Electrons at fillings 2/9, 4/11 and 3/5 of a Landau level that is 90% n = 1 and 10% n = 0, with softened Coulomb repulsion

Spin-polarized electrons on the infinite plane are confined to a Landau level that is 90% n = 1 and 10% n = 0, with ν particles per flux quantum. Lengths are in magnetic lengths ℓ, and energies in e²/ℓ. The Coulomb law is softened over a length 1. The pair potential is v(r) = 1/√(r² + 1), with transform v̂(k) = 2π exp(−k)/k. The level's form factor is F = 1 − (9/20)x, with x = k². We bound ε, the least interaction energy per particle less the uniform mean field, in this projected model.

Bounds are rounded outwards: lower ones and their terms down, and upper ones (the trial states' energies) up. Gaps and percentages come from the printed numbers.

The guiding centres Rⱼ have a structure factor s = ⟨|Σⱼ exp(ik·Rⱼ)|²⟩/N ≥ 0, averaged over angles and without the mean density's peak. Write x = k² and [f] = ∫s f exp(−x/2) dx. A particle has on average aₘ = 2ν − 2(−1)ᵐ + [Lₘ] ≥ 0 partners of relative angular momentum m, with Laguerre's Lₘ(x). The statistics make aₘ = 0 for even m. Pairs of holes can't be negative in number either, so aₘ ≥ 8 − 4/ν for odd m. With U = (1 − (9/20)x)² v̂/(4π), ε = ε₀ + [U]/2, where ε₀ = −½∫U exp(−x/2) dx = −0.24411, rounded down. Since s ≥ 0, any W ≤ U has [W] ≤ [U]. A certificate is a W whose moment the constraints bound from below. Interval arithmetic proves each inequality for all x > 0.

Those are the pair constraints. For three-fermion operators O, ⟨O†O + OO†⟩ ≥ 0 gives matrix conditions on the same unknowns. T2 is for a pair with odd m and a hole with angular momentum j about it, up to some m + j. Its diagonal is aₘ/4 + [ψ] ≥ 1, where ψ = 2(i!/(i + l)!) xˡ Lᵢ⁽ˡ⁾(x)² exp(−x/2), i = min(m, j) and l = |m − j|. T1 is for three particles, up to some total angular momentum, and starts with 3a₁ + a₃ ≥ 16 − 16/(3ν).

ν = 2/9.
W = 0.0613L₀ + 0.0347L₁ + 0.0254L₂ + 0.0126L₃ + 0.0046L₄ + 0.0013L₅ = 0.1399 − 0.1482x + 0.1038x²/2 − 0.044x³/6 + 0.0111x⁴/24 − 0.0013x⁵/120 ≤ U

x | 0.5 | 1 | 1.7 | 4 | 6 | 10 | 14.3
U | 0.2094 | 0.0556 | 0.0057 | 0.0217 | 0.0509 | 0.0820 | 0.0890
W | 0.0779 | 0.0367 | 0.0056 | 0.0155 | 0.0503 | 0.0562 | 0.0514

So [W] = 0.0854 − 0.2798ν + 0.0347a₁ + 0.0126a₃ + 0.0013a₅, and ε ≥ −0.24411 + 0.01161 = −0.23250.

ν = 4/11. Use T2 for m = 1 and j = 2, with ψ = x(2 − x)² exp(−x/2). The optimum with pair constraints alone violates it, with a₁/4 + [ψ] = 0.737.
W = 0.00663L₀ + 0.0034375L₁ + 0.00279L₂ + 0.00043L₃ + 0.00859ψ = 0.0132875 − 0.0103075x + 0.00408x²/2 − 0.00043x³/6 + 0.00859ψ ≤ U

x | 0.5 | 1 | 2.3 | 4 | 6.9 | 10 | 14.9
U | 0.2094 | 0.0556 | 0.0001 | 0.0217 | 0.0610 | 0.0820 | 0.0888
W | 0.0162 | 0.0102 | 0.0001 | 0.0187 | 0.0609 | 0.0796 | 0.0879

So [W] ≥ 0.01060 + 0.00859(a₁/4 + [ψ] − 1) + 0.00043(3a₁ + a₃ − 4/3), and ε ≥ −0.24411 + 0.00530 = −0.23881.

ν = 3/5. Use T2 for m = 1 and j = 2, with ψ = x(2 − x)² exp(−x/2). The optimum with pair constraints alone violates it, with a₁/4 + [ψ] = 0.803.
W = 0.0069L₀ + 0.003575L₁ + 0.0029L₂ + 0.0005L₃ + 0.0083ψ = 0.013875 − 0.010875x + 0.0044x²/2 − 0.0005x³/6 + 0.0083ψ ≤ U

x | 0.5 | 1 | 2.3 | 4 | 7.2 | 10 | 13.9
U | 0.2094 | 0.0556 | 0.0001 | 0.0217 | 0.0639 | 0.0820 | 0.0890
W | 0.0162 | 0.0102 | 0.00003 | 0.0182 | 0.0627 | 0.0776 | 0.0796

So [W] ≥ 0.00665 + 0.0083(a₁/4 + [ψ] − 1) + 0.0005(3a₁ + a₃ − 64/9), and ε ≥ −0.24411 + 0.00332 = −0.24079.

Upper bounds come from Hartree–Fock states. Uniform occupation gives νε₀, and each density wave adds its direct energy less its exchange.

State | ν = 2/9 | ν = 4/11 | ν = 3/5
uniform occupation | −0.0542 | −0.0887 | −0.1464
stripes | −0.1905 (period 5.5) | −0.2082 (period 5) | −0.2221 (period 5)
triangular Wigner crystal | −0.2152 | −0.2184 | −0.2270 (of holes)
triangular crystal of 2-particle bubbles | −0.1863 | −0.2155 | −0.2268 (of holes)
triangular crystal of 3-particle bubbles | – | −0.1995 | −0.2191 (of holes)

Optimized lower bounds follow, first from the pair constraints up to a given m, and last with one group of them left out.

Constraints | ν = 2/9 | ν = 4/11 | ν = 3/5 | Time
s ≥ 0 alone | −0.2442 | −0.2442 | −0.2442 | –
m ≤ 1 | −0.2442 | −0.2442 | −0.2442 | 0.03 s
m ≤ 3 | −0.2360 | −0.2403 | −0.2418 | 0.03 s
m ≤ 5 | −0.2322 | −0.2403 | −0.2418 | 0.04 s
m ≤ 7 | −0.2319 | −0.2402 | −0.2418 | 0.05 s
m ≤ 11 | −0.2317 | −0.2401 | −0.2417 | 0.06 s
m ≤ 15 | −0.2315 | −0.2400 | −0.2417 | 0.09 s
m ≤ 19 | −0.2314 | −0.2400 | −0.2417 | 0.09 s
pairs and T1 to 15 | −0.2314 | −0.2396 | −0.2405 | 0.2 s
pairs and T2 to 4 | −0.2314 | −0.2387 | −0.2408 | 0.1 s
pairs and T2 to 10 | −0.2308 | −0.2360 | −0.2391 | 0.3 s
pairs and T1 to 15 and T2 to 16 | −0.2289 | −0.2340 | −0.2378 | 0.9 s
m ≤ 19 without the statistics' zeros | −0.2316 | −0.2401 | −0.2418 | –
m ≤ 19 without aₘ ≥ 0 | −0.2395 | −0.2403 | −0.2417 | –
m ≤ 19 without hole pairs | – | – | −0.2417 | –

With gaps relative to the best trial state's gain over uniform occupation:
At ν = 2/9, −0.2289 ≤ ε ≤ −0.2152 (8.5%); T1 and T2 close 15% of the gap that pairs leave.
At ν = 4/11, −0.2340 ≤ ε ≤ −0.2184 (12%); T1 and T2 close 28% of the gap that pairs leave.
At ν = 3/5, −0.2378 ≤ ε ≤ −0.2270 (13%); T1 and T2 close 27% of the gap that pairs leave.

The first amplitudes at the relaxations' optima are uncertified, and 0 means under 0.0005.

m | 1 | 3 | 5 | 7
pseudopotential Vₘ | 0.363 | 0.277 | 0.221 | 0.188
ν = 2/9: aₘ with pair constraints | 0 | 0 | 0 | 3.39
with T1 and T2 | 0 | 0 | 1.17 | 0.83
in the best trial state | 0.03 | 0.31 | 1.03 | 1.64
ν = 4/11: aₘ with pair constraints | 0.36 | 0 | 5.09 | 1.54
with T1 and T2 | 0.30 | 1.38 | 2.25 | 1.18
in the best trial state | 0.41 | 1.70 | 2.13 | 1.38
ν = 3/5: aₘ with pair constraints | 1.76 | 1.33 | 4.79 | 2.40
with T1 and T2 | 1.68 | 2.34 | 2.92 | 2.22
in the best trial state | 1.72 | 2.67 | 2.74 | 2.19